Ground-space overlaps and the gap of a qutrit chain with a matrix-product ground state

On an infinite chain with the states |0⟩, |1⟩, |2⟩, Ω has amplitudes ⋯A(s₁)A(s₂)⋯, where
A(0) = [[1,1], [2,1]]
A(1) = [[1,1], [2,2]]
A(2) = [[1,2], [1,1]]
In H = Σhᵢ, each h projects 2 adjacent sites on the kernel of their density matrix in Ω. Bound the bulk gap Δ.

All bounds are rounded outwards (lower ones down, upper ones up). Percentages come from the printed bounds.

The entries of A(s₁)A(s₂) give the 2-site states that occur in Ω:
(1,1): 3|00⟩ + 3|01⟩ + 2|02⟩ + 3|10⟩ + 3|11⟩ + 2|12⟩ + 5|20⟩ + 5|21⟩ + 3|22⟩
(1,2): 2|00⟩ + 3|01⟩ + 3|02⟩ + 2|10⟩ + 3|11⟩ + 3|12⟩ + 3|20⟩ + 5|21⟩ + 4|22⟩
(2,1): 4|00⟩ + 4|01⟩ + 3|02⟩ + 6|10⟩ + 6|11⟩ + 4|12⟩ + 3|20⟩ + 3|21⟩ + 2|22⟩
(2,2): 3|00⟩ + 4|01⟩ + 5|02⟩ + 4|10⟩ + 6|11⟩ + 6|12⟩ + 2|20⟩ + 3|21⟩ + 3|22⟩
They span 4 of 9 dimensions. Products of length 2 span all 2×2 matrices and 3 sites have exactly 4 zero-energy states. So on any longer stretch those differ only by their end indices, and Ω is the infinite chain's only one.

Lower bounds. Let εₘ be the least nonzero level of m consecutive terms with open ends. Terms more than 1 apart commute, so their products are ≥ 0, and ‖h‖ ≤ 1. Squaring the block and adding its translates, as Knabe did, then gives Δ ≥ (mεₘ − 1)/(m − 1), which no length below makes positive. Gosset and Mozgunov's weights j(m + 1 − j) on the terms give (35/32)(ε₅ − 1/7) at m = 5. A semidefinite program also finds a γ for which H² − γH splits into positive m-term pieces and positive distant products, so Δ ≥ γ.
m | largest matrix | εₘ ≥ | Gosset–Mozgunov | unknowns in the program | γ | seconds
2 | 27 | 0.1853 | none | 15 | fails (≈ −0.016) | <0.01
3 | 81 | 0.1748 | none | 276 | 0.1609 | 0.1
4 | 243 | 0.1717 | none | 3003 | 0.16385 | 11
5 | 729 | 0.1695 | 0.0291 | – | not run | 0.6

The transfer map E(X) = ΣA(s)XA(s)ᵀ is [[3,4,4,6], [5,4,6,5], [5,6,4,5], [9,7,7,6]] on X₁₁,X₁₂,X₂₁,X₂₂. From (x + 3)(x + 2)(x² − 22x + 10) = 0 its top eigenvalue is λ = 11 + √111, with left eigenvector L = [[1,0.9536], [0.9536,1]] and right R = [[1,1.123], [1.123,1.592]]. The next in modulus is −3, so the correlation length is 0.507.

Inner products of n-site ground states are entries of Eⁿ:
E²: [[103,94,94,94], [110,107,103,110], [110,103,107,110], [151,148,148,160]]
E³: [[2095,2010,2010,2122], [2370,2256,2264,2370], [2370,2264,2256,2370], [3373,3204,3204,3346]]
E⁴: [[45483,43334,43334,45402], [51040,48678,48662,51040], [51040,48662,48678,51040], [72273,68954,68954,72354]]
They fix δ = ‖G_XY G_YZ − G_XYZ‖, where G projects on the zero-energy states of adjacent stretches X, Y, Z. Following Fannes, Nachtergaele and Werner, cover the chain by blocks XY of m terms, s = |X| = |Z| sites apart. Each is at least εₘ(1 − G), and those projectors add up to an operator with gap at least 1 − 2δ. Averaging over the s placements gives Δ ≥ (s/m)εₘ(1 − 2δ):
2+1+2 sites: δ ≤ 0.708, no bound
2+2+2 sites: δ ≤ 0.155, Δ ≥ (2/3)·0.1748·0.69 ≥ 0.0804
3+2+3 sites: δ ≤ 0.151, Δ ≥ (3/4)·0.1717·0.698 ≥ 0.0898
3+3+3 sites: δ ≤ 0.0264, Δ ≥ (3/5)·0.1695·0.9472 ≥ 0.0963
Nachtergaele's martingale method instead sorts an excitation by the leftmost site Z at which it leaves the ground space. If YZ has n sites and m terms, X is infinite and δ√n < 1, then Δ ≥ εₘ(1 − δ√n)²/m:
∞+2+1 sites: δ ≤ 0.155, δ√3 ≤ 0.269, Δ ≥ 0.1853·0.731²/2 ≥ 0.0495
∞+3+1 sites: δ ≤ 0.0265, δ√4 ≤ 0.053, Δ ≥ 0.1748·0.947²/3 ≥ 0.0522
∞+4+1 sites: δ ≤ 0.0042, δ√5 ≤ 0.01, Δ ≥ 0.1717·0.99²/4 ≥ 0.0420
∞+5+1 sites: δ ≤ 0.000631, δ√6 ≤ 0.002, Δ ≥ 0.1695·0.998²/5 ≥ 0.0337

One site has density matrix [[0.277,0.340,0.289], [0.340,0.418,0.356], [0.289,0.356,0.305]]. A single mode Σₓe^(ikx)(Oₓ − ⟨O⟩)Ω is orthogonal to Ω, so Δ is at most its energy f/S, where f and S are the Fourier sums over all x of ⟨O₀†HOₓ⟩ and of the connected Cₓ = ⟨O₀†Oₓ⟩. Cₓ and S come from unrounded values:
O | ⟨O⟩ | C₀, C₁, C₂ | f | k | S | Δ ≤
|0⟩⟨0| | 0.277 | 0.200, −0.00198, 0.000263 | 0.2392 + 0.01797 cos k | π | 0.2047 | 1.09
|0⟩⟨1| | 0.340 | 0.303, −0.00499, 0.000615 | 0.363 + 0.0134 cos k | π | 0.314 | 1.12
|0⟩⟨2| | 0.289 | 0.222, 0.00717, −0.000601 | 0.273 + 0.0246 cos k | π | 0.206 | 1.21
|1⟩⟨0| | 0.340 | 0.161, −0.00499, 0.000615 | 0.209 + 0.00245 cos k | π | 0.173 | 1.20
|1⟩⟨1| | 0.418 | 0.243, −0.000165, −3.56×10⁻⁶ | 0.311 + 0.0200 cos k | π | 0.244 | 1.20
|1⟩⟨2| | 0.356 | 0.179, 0.00563, −0.000389 | 0.229 + 0.0114 cos k | 0 | 0.189 | 1.28
|2⟩⟨0| | 0.289 | 0.193, 0.00717, −0.000601 | 0.07838 + 0.03804 cos k | π | 0.1776 | 0.228
|2⟩⟨1| | 0.356 | 0.292, 0.00563, −0.000389 | 0.1173 + 0.04868 cos k | π | 0.2798 | 0.246
|2⟩⟨2| | 0.305 | 0.212, −0.0122, 0.00170 | 0.07575 + 0.02287 cos k | π | 0.2404 | 0.220
Optimizing a plane wave of one tensor that replaces the A's on 1, 2, 3, 4, 5 sites (8, 24, 72, 216, 648 parameters, 2 s) gives Δ ≤ 0.182, 0.16460, 0.16408, 0.16406, 0.16406 at k = π.

So 0.16385 ≤ Δ ≤ 0.16406, a width of 0.13% of the upper bound. Overlapping blocks reach 59% of the upper bound, and the martingale method 32%.